N-representability conditions along a potential curve: starting from 6 electrons in 6 orbitals of the cation C[CH+]F

We compare three geometries.
A. The cation C₂H₄F⁺ (SMILES C[CH+]F, with its heavy atoms numbered from the left). Bond lengths in Å: C1–C2 1.41; C2–F 1.26.
B. The cation C₂H₄F⁺, with its C2–F bond stretched from 1.26 to 1.60 Å. Bond lengths in Å: C1–C2 1.41.
C. The cation C₂H₄F⁺, with its C2–F bond stretched from 1.26 to 2.60 Å. Bond lengths in Å: C1–C2 1.41.

We keep 6 electrons in 6 atom-centred combinations of RHF/def2-SVP orbitals, and freeze the other 18. They are 1 = sp(C1→C2), 2 = sp(C2→C1), 3 = p(F), 4 = sp(C2→F), 5 = sp(F→C2), 6 = p(C2). At C, 3 = pz(F), 5 = p(F→C2) and 6 = pz(C2).

H = Σ h_pq E_pq + ½ Σ (pq|rs)(E_pq E_rs − δ_qr E_ps), where E_pq = a_p†a_q + b_p†b_q, and a and b annihilate up and down electrons. Our bounds are for this finite model, defined by these rounded integrals, with h_pq = h_qp, (pq|rs) = (qp|rs) = (rs|pq) and all others zero. Repulsion integrals under 5 were replaced by their mean field. All energies are in millihartree. H leaves out the nuclear repulsion and the frozen electrons' energy, which change with the geometry, so only the gaps can be compared between geometries. Each integral is given at A/B/C.
h11 = −2419/−2295/−2089, h22 = −3142/−2915/−2539, h33 = −3914/−3615/−3168, h44 = −3373/−3049/−2410, h55 = −4609/−3948/−3129, h66 = −2908/−2633/−2256, h12 = −595/−591/−584, h14 = −73/−29/34, h15 = −58/−28/−3, h24 = −155/−176/−104, h25 = 27/6/−5, h36 = −122/−28/−4, h45 = −686/−305/−6
(11|11) = 811/814/814, (11|22) = 539/538/535, (11|33) = 254/221/158, (11|44) = 382/380/374, (11|55) = 284/242/175, (11|66) = 406/407/406, (22|22) = 861/856/848, (22|33) = 351/292/192, (22|44) = 639/625/590, (22|55) = 418/333/210, (22|66) = 620/608/604, (33|33) = 933/914/926, (33|44) = 474/388/232, (33|55) = 920/858/794, (33|66) = 360/296/192, (44|44) = 762/729/617, (44|55) = 597/463/254, (44|66) = 595/567/527, (55|55) = 1230/1047/841, (55|66) = 420/332/208, (66|66) = 605/585/579
(12|12) = 18/17/17, (14|14) = 7/7/6, (24|24) = 58/60/62, (25|25) = 5/0/0, (26|26) = 68/68/70, (34|34) = 8/0/0, (35|35) = 99/64/44, (36|36) = 5/0/0, (45|45) = 21/13/0, (46|46) = 61/48/36
(11|12) = 26/23/20, (11|14) = −36/−35/−33, (11|15) = 0/0/6, (11|24) = 5/0/−15, (11|25) = 9/5/0, (11|36) = −8/−6/0, (11|45) = 0/−5/13, (22|12) = 34/35/34, (22|14) = 0/−5/−7, (22|24) = 5/0/−9, (22|25) = 16/7/0, (22|36) = −9/−10/0, (22|45) = 6/0/18, (33|14) = 15/13/7, (33|24) = 24/23/13, (33|25) = −29/−16/0, (33|36) = −12/−11/−5, (33|45) = 0/−12/15, (44|14) = 21/20/14, (44|24) = 21/30/21, (44|36) = 8/0/0, (44|45) = 47/24/9, (55|14) = 20/16/7, (55|24) = 29/29/14, (55|25) = −40/−18/0, (55|36) = 0/−7/0, (55|45) = 21/0/14, (66|12) = 0/5/6, (66|14) = 9/8/6, (66|25) = 6/0/0, (66|36) = 0/−6/0, (66|45) = 16/0/12
(24|25) = −7/−6/0, (24|45) = 7/7/0, (26|34) = 7/0/0, (26|35) = 7/0/0, (26|46) = 31/25/16, (34|35) = 8/0/0, (34|46) = 14/6/0, (35|46) = 20/10/0, (36|45) = 6/0/0

We want one set of conditions that bounds the energy E of the lowest singlet well at all three geometries. Which are needed where? The variational 2-RDM (two-electron reduced density matrix) lower bound, or bootstrap, is a semidefinite program. Its unknowns are the one- and two-body moments (expectation values), and it minimizes ⟨H⟩ under conditions that the true state meets. The moments that it finds, the minimizer, need not be those of any state. They can be taken real, and averaged over spin rotations and the changes of orbitals' signs that leave H unchanged. We start with the sum rules ⟨N⟩ = 6, ⟨E_pq N⟩ = 6⟨E_pq⟩ and ⟨S²⟩ = 0, and with ⟨O†O⟩ ≥ 0 for every O that removes two electrons (the P condition), adds two (Q) or moves one (G). At each step we try further conditions, going on to larger ones, up to a limit, if none gains much. We shortlist them by their results, and from that list keep the cheapest that lowers the largest gap at least two thirds as much as the best.

For orbital 1, say, n1 = E11, m1 = 2 − n1, q1 = n1 − 1, S1 is its spin, and z1, s1 and d1 project on zero, single and double occupation. Numbers are computed in floating point unless they are called proved. Proved bounds are rounded outwards. Unproved energies and gains can be off by 1 in their last digit, as we round them so that they add up. Working uses the printed numbers, an expectation value given without working uses the unrounded moments, and a 0 may be a small number rounded.

The upper bounds come from trial states. Their main configurations are given as the number of electrons in each orbital, with their weights rounded down.
At A, the lowest singlet eigenvector is at −15997.366, with 112110 21.4%, 112020 16.4%, 022110 10.1%, 022020 8.4%, 111021 7.6%, 202110 6.7%.
At B, the lowest singlet eigenvector is at −14022.994, with 112110 28.4%, 112020 15.6%, 022110 13.5%, 202110 8.8%, 022020 8.4%, 111021 4.9%.
At C, the lowest singlet eigenvector is at −11777.391, with 112110 51.1%, 022110 24.3%, 202110 15.9%, 112020 2.6%, 022020 1.5%, 112200 1.2%.

Step 1. P, Q and G leave gaps of 3.206, 3.725 and 2.390.

We look at A. We show a few of the moments, rounded, in units of 10⁻⁴. We mostly pick ones that differ a lot from the trial state's, or that a test below depends on.
moment | meaning | trial state | minimizer
m3q5 | holes in p(F) times excess electrons in sp(F→C2) | 1349 | 1381
S1·S5 | spin correlation of sp(C1→C2) and sp(F→C2) | 35 | 74
S2·S3 | spin correlation of sp(C2→C1) and p(F) | −53 | −97
S2·S6 | spin correlation of sp(C2→C1) and p(C2) | 50 | 94
S3·S4 | spin correlation of p(F) and sp(C2→F) | −57 | −78
E42 | an electron from sp(C2→C1) to sp(C2→F) | 28 | 35
E62E64 | electrons from sp(C2→C1) to p(C2) and from sp(C2→F) to p(C2) | −29 | −118
Against the trial state, the minimizer changes the terms of H that move no electrons by −2.78. Among the others, it saves most on moving an electron from sp(C2→C1) to sp(C2→F) (−0.74), then two electrons from sp(C2→C1) and sp(C2→F) to p(C2) (−0.55), then an electron from p(F) to p(C2) (−0.47).

To find the numbered tests, we scan thousands of simple inequalities at the minimizer, and pick a few that it breaks, favouring short ones with a large estimated gain.

(1) An odd number of electrons in p(F), sp(C2→F) and sp(F→C2) leaves a net spin. With Y = m3 − q4 − q5 − 1 and T = S3 + S4 + S5, Y + 2Tz is odd, so its square is at least 1, and averaging over rotations gives 3Y² + 4T² ≥ 3.
⟨Y²⟩ = ⟨3 − m3 + 2 q4 + 2 q5 + 2 z3 − s4 − s5 − 2 m3q4 − 2 m3q5 + 2 q4q5⟩ = 30000 − 2598 + 2(−3597) + 2(3607) + 2(50) − 4852 − 4849 − 2(−1339) − 2(1381) + 2(−5136) = 7465
⟨T²⟩ = ⟨¾ s3 + ¾ s4 + ¾ s5 + 2 S3·S4 + 2 S3·S5 + 2 S4·S5⟩ = ¾(2498) + ¾(4852) + ¾(4849) + 2(−78) + 2(65) + 2(−3630) ≈ 1863
⟨3Y² + 4T² − 3⟩ = 3(7465) + 4(1863) − 30000 = −153, which is impossible. The trial state gives 59.

We look at B.
moment | meaning | trial state | minimizer
S1·S2 | spin correlation of sp(C1→C2) and sp(C2→C1) | −4159 | −4198
S2·S3 | spin correlation of sp(C2→C1) and p(F) | −33 | −85
S2·S6 | spin correlation of sp(C2→C1) and p(C2) | 31 | 84
E42 | an electron from sp(C2→C1) to sp(C2→F) | 379 | 394
E63 | an electron from p(F) to p(C2) | 4746 | 4833
Against the trial state, the minimizer changes the terms of H that move no electrons by −3.16. Among the others, it saves most on moving an electron from p(F) to p(C2) (−1.33), then an electron from sp(C2→C1) to sp(C2→F) (−0.81), then a pair from sp(C2→C1) to p(C2) (−0.68).

(2) An odd number of electrons in sp(C1→C2), sp(C2→C1) and p(C2) leaves a net spin. With Y = q1 + q2 + n6 − 1 and T = S1 + S2 − S6, Y + 2Tz is odd, so 3Y² + 4T² ≥ 3.
⟨Y²⟩ = ⟨3 − 2 q1 − 2 q2 − n6 − s1 − s2 + 2 d6 + 2 q1q2 + 2 q1n6 + 2 q2n6⟩ = 30000 − 2(−1041) − 2(1028) − 1532 − 5624 − 5600 + 2(34) + 2(−4361) + 2(−170) + 2(102) = 8480
⟨T²⟩ = ⟨¾ s1 + ¾ s2 + ¾ s6 + 2 S1·S2 − 2 S1·S6 − 2 S2·S6⟩ = ¾(5624) + ¾(5600) + ¾(1463) + 2(−4198) − 2(−82) − 2(84) ≈ 1115
⟨3Y² + 4T² − 3⟩ = 3(8480) + 4(1115) − 30000 = −100, which is impossible. The trial state gives 180.

We look at C.
moment | meaning | trial state | minimizer
d6 | pz(C2) doubly occupied | 13 | 30
S1·S5 | spin correlation of sp(C1→C2) and p(F→C2) | 101 | 217
S2·S4 | spin correlation of sp(C2→C1) and sp(C2→F) | 149 | 266
S3·S6 | spin correlation of pz(F) and pz(C2) | −21 | −38
E62² | a pair from sp(C2→C1) to pz(C2) | −310 | −439
Against the trial state, the minimizer changes the terms of H that move no electrons by −2.46. Among the others, it saves most on moving a pair from sp(C2→C1) to pz(C2) (−0.90), then an electron from sp(C2→F) to p(F→C2) (−0.42), then an electron from pz(F) to pz(C2) (−0.27).

(3) W = 2 S3·S6 + S5·S6 vanishes unless pz(C2) has an unpaired electron. If only orbital 3 has one too, W ≥ −3/2, and if only 5 has, W ≥ −¾. If both have, W is ¾ in the quartet and −¾ ± ½√3 in the doublets. So, rounding down, W ≥ −(13/8) s6.
⟨(13/8) s6 + 2 S3·S6 + S5·S6⟩ = (13/8)(40) + 2(−38) + (−4) = −15, which is impossible. The trial state gives 3.

Erdahl's T1 condition is ⟨O†O + OO†⟩ ≥ 0 for any sum O of products of three annihilators. The three-body terms cancel. T2 is like T1, but for products of a creator followed by two annihilators. Braces limit O to some orbitals. Three sets in braces give the orbitals for each of O's three factors. Doublet or quartet limits O to that spin. We can ask that a few orbitals have a positive reduced density matrix, with only the electron numbers and spins that the other orbitals can complete. Its higher moments are new unknowns, shared with any other condition on those orbitals.
A condition's cost is its number of Lagrange multipliers: one for an equation or inequality, and r(r + 1)/2 for each spin block with r rows, which makes 2034 for P, Q and G. Its gain is the rise in the bound when we add it and solve again.
To search for good orbitals for a type of condition, we estimate the gains of many choices at one geometry, solve with up to three of the most promising, and list the best at that geometry. Other candidates may just take the orbitals of a numbered test. In all we solve with 21 conditions, and list 10.
condition | cost | gain at A | gain at B | gain at C | largest gap
(1) for every choice of orbitals | 20 | 0.245 | 0.021 | 0.001 | 3.704
quartet T2 on {1,2,3} | 45 | 0.101 | 0.049 | 0.000 | 3.676
quartet T1 on {1,2,3,4,5} | 55 | 0.501 | 0.249 | 0.046 | 3.476
(2) for every choice of orbitals | 60 | 0.052 | 0.027 | 0.133 | 3.698
density matrix of {3,4,5} | 105 | 0.260 | 0.099 | 0.069 | 3.626
density matrix of {1,2,4} | 105 | 0.323 | 0.723 | 1.484 | 3.002
density matrix of {3,5,6} | 105 | 0.003 | 0.029 | 0.134 | 3.696
(3) for every choice of orbitals | 120 | 0.000 | 0.000 | 0.072 | 3.725
T2 on {1,2}†{4}{1,2,4,5} | 126 | 0.153 | 0.205 | 0.339 | 3.520
T1 on {6}{1,2,4}{1,2,4,5} | 141 | 0.587 | 0.407 | 0.253 | 3.318
We keep the density matrix of {1,2,4}, and the gaps become 2.883, 3.002 and 0.906.

Step 2. The largest gap is at B. The unit is now 10⁻⁵.
moment | meaning | trial state | minimizer
d6 | p(C2) doubly occupied | 168 | 368
S2·S3 | spin correlation of sp(C2→C1) and p(F) | −333 | −771
S2·S6 | spin correlation of sp(C2→C1) and p(C2) | 311 | 753
S3·S6 | spin correlation of p(F) and p(C2) | −10366 | −10935
E63 | an electron from p(F) to p(C2) | 47457 | 48286

(4) An odd number of electrons in p(F) leaves a net spin. With Y = m3 − 1 and T = S3 + 2 S6, Y + 2Tz is odd, so 3Y² + 4T² ≥ 3.
⟨Y²⟩ = ⟨1 − m3 + 2 z3⟩ = 100000 − 15091 + 2(131) = 85171
⟨T²⟩ = ⟨¾ s3 + 3 s6 + 4 S3·S6⟩ = ¾(14829) + 3(14503) + 4(−10935) ≈ 10891
⟨3Y² + 4T² − 3⟩ = 3(85171) + 4(10891) − 300000 = −923, which is impossible. The trial state gives 981. Mixing in 923/1904 ≈ 48% of the trial state would repair it, so alone it can close at most that much of the gap.

We solve with 28 conditions, and list 11.
condition | cost | gain at A | gain at B | gain at C | largest gap
(4) alone | 1 | 0.000 | 0.006 | 0.051 | 2.996
(4) for every choice of orbitals | 30 | 0.000 | 0.006 | 0.051 | 2.996
quartet T2 on {1,2,3} | 45 | 0.101 | 0.000 | 0.000 | 3.002
T1 on {2}{1,4}{3,6} | 46 | 0.511 | 0.267 | 0.058 | 2.735
quartet T1 on {1,2,3,4,6} | 55 | 0.587 | 0.188 | 0.007 | 2.814
T2 on {6}†{4,6}{3,4,5} | 81 | 0.035 | 0.030 | 0.092 | 2.972
T2 on {1,2,5}†{6}{1,2} | 99 | 0.181 | 0.103 | 0.000 | 2.899
density matrix of {1,4,5} | 105 | 0.140 | 0.152 | 0.031 | 2.850
T1 on {1,2,4,6} | 220 | 0.597 | 0.377 | 0.210 | 2.625
quartet T2 on {1,2,4,5} | 300 | 0.643 | 0.796 | 0.154 | 2.240
T2 on {1,2,4,5}†{2}{1,4,5} | 378 | 0.154 | 0.255 | 0.017 | 2.747
We keep quartet T2 on {1,2,4,5}, and the gaps become 2.240, 2.206 and 0.752.

Step 3. The largest gap is at A. The unit is now 10⁻⁴.
moment | meaning | trial state | minimizer
q5n6 | excess electrons in sp(F→C2) times electrons in p(C2) | 1345 | 1374
S2·S3 | spin correlation of sp(C2→C1) and p(F) | −53 | −101
S2·S6 | spin correlation of sp(C2→C1) and p(C2) | 50 | 96
S5·S6 | spin correlation of sp(F→C2) and p(C2) | −55 | −79
E63 | an electron from p(F) to p(C2) | 6420 | 6441

(5) An odd number of electrons in sp(C2→F), sp(F→C2) and p(C2) leaves a net spin. With Y = q4 + q5 − n6 + 1 and T = S4 + S5 + S6, Y + 2Tz is odd, so 3Y² + 4T² ≥ 3.
⟨Y²⟩ = ⟨3 + 2 q4 + 2 q5 − n6 − s4 − s5 + 2 d6 + 2 q4q5 − 2 q4n6 − 2 q5n6⟩ = 30000 + 2(−3600) + 2(3614) − 2616 − 4861 − 4850 + 2(55) + 2(−5134) − 2(−1331) − 2(1374) = 7457
⟨T²⟩ = ⟨¾ s4 + ¾ s5 + ¾ s6 + 2 S4·S5 + 2 S4·S6 + 2 S5·S6⟩ = ¾(4861) + ¾(4850) + ¾(2507) + 2(−3632) + 2(69) + 2(−79) = 1879.5
⟨3Y² + 4T² − 3⟩ = 3(7457) + 4(1879.5) − 30000 = −111, which is impossible. The trial state gives 162. So alone it can close at most 111/273 ≈ 41% of the gap.

We solve with 23 conditions, and list 11.
condition | cost | gain at A | gain at B | gain at C | largest gap
(5) alone | 1 | 0.041 | 0.000 | 0.000 | 2.206
T1 on {5}{3,6}{1,2,4} | 99 | 0.439 | 0.078 | 0.000 | 2.128
density matrix of {1,2,6} | 105 | 0.521 | 0.249 | 0.100 | 1.957
density matrix of {4,5,6} | 105 | 0.143 | 0.009 | 0.000 | 2.197
quartet T1 | 210 | 0.542 | 0.200 | 0.008 | 2.006
quartet T2 on {1,2,3,6} | 300 | 0.405 | 0.112 | 0.097 | 2.094
T2 on {3,6}†{2,5}{1,2,4,5} | 355 | 0.257 | 0.112 | 0.004 | 2.094
density matrices of {1,2,3}, {1,2,5}, {1,2,6} and {4,5,6} | 420 | 0.630 | 0.349 | 0.130 | 1.857
T2 on {1,3,6}†{5}{1,2,3,4,5,6} | 681 | 0.242 | 0.037 | 0.000 | 2.169
quartet T2 on {1,2,3,6}†{1,3,4,5}{2,3,4,5} | 820 | 0.548 | 0.334 | 0.015 | 1.872
T1 on {1,2,3,4,6} | 875 | 0.886 | 0.477 | 0.195 | 1.729
We keep the density matrices of {1,2,3}, {1,2,5}, {1,2,6} and {4,5,6}, and the gaps become 1.610, 1.857 and 0.622.

Step 4. The largest gap is at B.
moment | meaning | trial state | minimizer
S1·S6 | spin correlation of sp(C1→C2) and p(C2) | −35 | −63
S2·S3 | spin correlation of sp(C2→C1) and p(F) | −33 | −62
S2·S6 | spin correlation of sp(C2→C1) and p(C2) | 31 | 58
E42 | an electron from sp(C2→C1) to sp(C2→F) | 379 | 402
E63 | an electron from p(F) to p(C2) | 4746 | 4824

T2′ extends T2 by letting each of its two squares add its own single annihilators, on any of the same orbitals, to O.
We solve with 20 conditions, and list 10.
condition | cost | gain at A | gain at B | gain at C | largest gap
density matrices of {1,3,4} and {1,3,5} | 210 | 0.000 | 0.000 | 0.000 | 1.857
quartet T1 | 210 | 0.260 | 0.088 | 0.005 | 1.769
quartet T2 on {3,4,5,6} | 300 | 0.112 | 0.036 | 0.071 | 1.821
T2′ on {1,2,3} | 606 | 0.000 | 0.000 | 0.000 | 1.857
T2 on {1,2,3,6}†{3,5}{4,6} | 664 | 0.024 | 0.023 | 0.069 | 1.834
density matrix of {3,4,5,6} | 860 | 0.427 | 0.352 | 0.124 | 1.505
T1 on {2,3,4,5,6} | 875 | 0.313 | 0.256 | 0.036 | 1.601
T2′ on {2,4,6}†{2,3,4}{4,5,6} | 2191 | 0.110 | 0.200 | 0.034 | 1.657
all of T1 | 2695 | 0.916 | 0.844 | 0.194 | 1.013
T2 on {1,2,3,4,5,6}†{3,4,5,6}{3,4,5,6} | 5322 | 0.401 | 0.300 | 0.096 | 1.557
We keep all of T1, and the gaps become 0.694, 1.013 and 0.428.

Step 5. The largest gap is at B.
moment | meaning | trial state | minimizer
m3 | holes in p(F) | 1415 | 1467
n6 | electrons in p(C2) | 1424 | 1472
S3·S6 | spin correlation of p(F) and p(C2) | −1037 | −1069
E42 | an electron from sp(C2→C1) to sp(C2→F) | 379 | 389
E63 | an electron from p(F) to p(C2) | 4746 | 4789

We solve with 5 conditions, and list 4.
condition | cost | gain at A | gain at B | gain at C | largest gap
quartet T1 | 210 | 0.000 | 0.000 | 0.000 | 1.013
density matrix of {1,2,4,6} | 860 | 0.176 | 0.255 | 0.162 | 0.758
density matrices of {1,2,4,5} and {2,3,4,5} | 1720 | 0.459 | 0.735 | 0.257 | 0.278
quartet T2 | 4095 | 0.150 | 0.161 | 0.056 | 0.852
We keep the density matrices of {1,2,4,5} and {2,3,4,5}, and the gaps become 0.235, 0.278 and 0.171.

The non-parallelity error, the largest gap less the smallest, has gone from 1.335 to 0.107. For comparison, P, Q and G would leave 0.716, 1.072 and 0.876 with all of T1 at a cost of 2695, or 0.047, 0.076 and 0.015 with all of T2′ at a cost of 30201.

For the conditions that we kept, the Lagrange multipliers write H as a constant plus terms with nonnegative expectation values (a sum-of-squares certificate, too long to print). Rounding them and the trial states, checking in exact arithmetic and rounding the result outwards proves −15997.603 ≤ E(A) ≤ −15997.366, −14023.273 ≤ E(B) ≤ −14022.993 and −11777.562 ≤ E(C) ≤ −11777.390.
Evaluating the certificate in the trial state shows where the remaining gap at B is, rounded so as to add up: 0.007 in P, 0.028 in Q, 0.113 in G, 0.108 in all of T1 and 0.022 in the density matrices of {1,2,4,5} and {2,3,4,5}. The other conditions have under 0.001 each.